Which solvable potential comes closest to a harmonic trap with a soft Coulomb centre?

In the continuum in three dimensions, H = −½∇² + V(r) (ħ = 1, unit mass), with V(r) = r²/2 + 2/√(1 + r²). With n radial nodes, bound the levels (n = 2, ℓ = 1), (n = 0, ℓ = 4), (n = 3, ℓ = 0) and (n = 2, ℓ = 3) by pointwise comparison with solvable potentials. Errors, in brackets, are relative to the kinetic energy.

Bounds are rounded outwards (lower ones down, upper ones up). Errors and the gap come from the printed numbers.

Let U be V plus the centrifugal term. If U − W ≥ c everywhere, min–max puts each level above c plus W's level, and U − W ≤ c puts it below. Each c is proved in interval arithmetic, for rounded parameters. Only some of the forms tried are listed. On each side the last is the best, leaving aside any that barely improves on a simpler one. Errors are measured from the middle of the node count's interval.

For n = 2, ℓ = 1, U = r²/2 + 2/√(1 + r²) + 1/r², and a validated node count gives 7.404 < E < 7.405, with a kinetic energy near 3.11.
- The oscillator form, W = ½[s(s − 1)/r² + b²r²], has the level ½[b(4n + 2s + 1)]. With s = 2 and b = 0.952: W = 1/r² + 0.453152r² and U − W ≥ 1.034, tightest at r ≈ 2.6. Adding ½[0.952·13] ≈ 6.188 gives E ≥ 7.22 (5.9%).
- From below, the search found no gain from moving s away from 2 in the oscillator form.
- Oscillator, with s = 2 and b = 1: W = 1/r² + 0.5r² and U − W ≤ 2, tightest at r = 0. Adding ½[1·13] ≈ 6.500 gives E ≤ 8.50 (35%).
- Pseudoharmonic, with s = 2.43 and b = 1: W = 1.73745/r² + 0.5r² and U − W ≤ 0.787, tightest at r ≈ 1.4. Adding ½[1·13.86] ≈ 6.930 gives E ≤ 7.72 (10%).
The gap is 16%. This is how far the two best curves lie from U:
r | 0.5 | 0.88 | 2.8 | 3.5 | 4
probability inside r | 2% | 15% | 50% | 87% | 98%
oscillator, below | 0.767 | 0.504 | 0.006 | 0.089 | 0.201
pseudoharmonic, above | 1.948 | 0.238 | 0.208 | 0.298 | 0.348

For n = 0, ℓ = 4, U = r²/2 + 2/√(1 + r²) + 10/r², and a validated node count gives 6.3128 < E < 6.3129, with a kinetic energy near 2.59.
- Oscillator, with s = 5 and b = 0.943: W = 10/r² + 0.4446245r² and U − W ≥ 1.0881, tightest at r ≈ 2.4. Adding ½[0.943·11] ≈ 5.1865 gives E ≥ 6.274 (1.5%).
- The Morse form, W = ½[α²b²(e^(−2α(r − s)) − 2e^(−α(r − s)))], has the level ½[−α²(b − n − ½)²] if b > n + ½, on the whole line, which only lowers it. With α = 0.41, s = 2.2 and b = 12: W = 12.1032[e^(−0.82(r − 2.2)) − 2e^(−0.41(r − 2.2))] and U − W ≥ 17.3951, tightest at r ≈ 1.7 and 2.8. Adding ½[−(0.41·11.5)²] ≈ −11.1156 gives E ≥ 6.279 (1.3%).
- Oscillator, with s = 5 and b = 1: W = 10/r² + 0.5r² and U − W ≤ 2, tightest at r = 0. Adding ½[1·11] ≈ 5.500 gives E ≤ 7.50 (46%).
- Pseudoharmonic, with s = 5.36 and b = 1: W = 11.6848/r² + 0.5r² and U − W ≤ 0.4796, tightest at r ≈ 2.2. Adding ½[1·11.72] ≈ 5.8600 gives E ≤ 6.340 (1.0%).
- The trigonometric Rosen–Morse form, W = ½[s(s − 1)α²/sin²(αr) − bα cot(αr)], has the level ½[−b²/(2n + 2s)² + α²(n + s)²] inside a wall at π/α. With α = 0.51, s = 6.49 and b = 17.7: W = 4.633694505/sin²(0.51r) − 4.5135 cot(0.51r) and U − W ≤ 1.7886, tightest at r ≈ 1.9 and 2.9. Adding ½[3.3099² − (17.7/12.98)²] ≈ 4.5480 gives E ≤ 6.337 (0.93%).

For n = 3, ℓ = 0, U = r²/2 + 2/√(1 + r²), and a validated node count gives 8.390 < E < 8.391, with a kinetic energy near 3.61.
- Morse, with α = 0.46, s = 0.742 and b = 10.8: W = 12.340512[e^(−0.92(r − 0.742)) − 2e^(−0.46(r − 0.742))] and U − W ≥ 12.298, tightest at r ≈ 0 and 2.9. Adding ½[−(0.46·7.3)²] ≈ −5.6381 gives E ≥ 6.65 (48%).
- Oscillator, with s = 1 and b = 0.961: W = 0.4617605r² and U − W ≥ 0.972, tightest at r ≈ 2.8. Adding ½[0.961·15] ≈ 7.2075 gives E ≥ 8.17 (6.1%).
- Oscillator, with s = 1 and b = 1: W = 0.5r² and U − W ≤ 2, tightest at r = 0. Adding ½[1·15] ≈ 7.500 gives E ≤ 9.50 (31%).
- Trigonometric Rosen–Morse, with α = 0.65, s = 2.06 and b = 6.72: W = 0.4612855/sin²(0.65r) − 2.184 cot(0.65r) and U − W ≤ 4.026, tightest at r ≈ 0.61 and 3.5. Adding ½[3.289² − (6.72/10.12)²] ≈ 5.188 gives E ≤ 9.22 (23%).
- Pseudoharmonic, with s = 1.46 and b = 1: W = 0.3358/r² + 0.5r² and U − W ≤ 1.079, tightest at r ≈ 0.98. Adding ½[1·15.92] ≈ 7.960 gives E ≤ 9.04 (18%).

For n = 2, ℓ = 3, U = r²/2 + 2/√(1 + r²) + 6/r², and a validated node count gives 9.281 < E < 9.282, with a kinetic energy near 4.10.
- Morse, with α = 0.38, s = 2 and b = 15: W = 16.245[e^(−0.76(r − 2)) − 2e^(−0.38(r − 2))] and U − W ≥ 20.341, tightest at r ≈ 1.3 and 3.5. Adding ½[−(0.38·12.5)²] ≈ −11.2813 gives E ≥ 9.05 (5.6%).
- Oscillator, with s = 4 and b = 0.967: W = 6/r² + 0.4675445r² and U − W ≥ 0.924, tightest at r ≈ 3.0. Adding ½[0.967·17] ≈ 8.220 gives E ≥ 9.14 (3.5%).
- Oscillator, with s = 4 and b = 1: W = 6/r² + 0.5r² and U − W ≤ 2, tightest at r = 0. Adding ½[1·17] ≈ 8.500 gives E ≤ 10.50 (30%).
- Trigonometric Rosen–Morse, with α = 0.5, s = 5.48 and b = 18.1: W = 3.0688/sin²(0.5r) − 4.525 cot(0.5r) and U − W ≤ 3.19, tightest at r ≈ 1.3 and 3.6. Adding ½[3.74² − (18.1/14.96)²] ≈ 6.262 gives E ≤ 9.46 (4.4%).
- Pseudoharmonic, with s = 4.38 and b = 1: W = 7.4022/r² + 0.5r² and U − W ≤ 0.544, tightest at r ≈ 2.0. Adding ½[1·17.76] ≈ 8.880 gives E ≤ 9.43 (3.6%).

By these comparisons, the step from (n = 0, ℓ = 4) up to (n = 2, ℓ = 1) is between 0.88 and 1.45, which proves their order.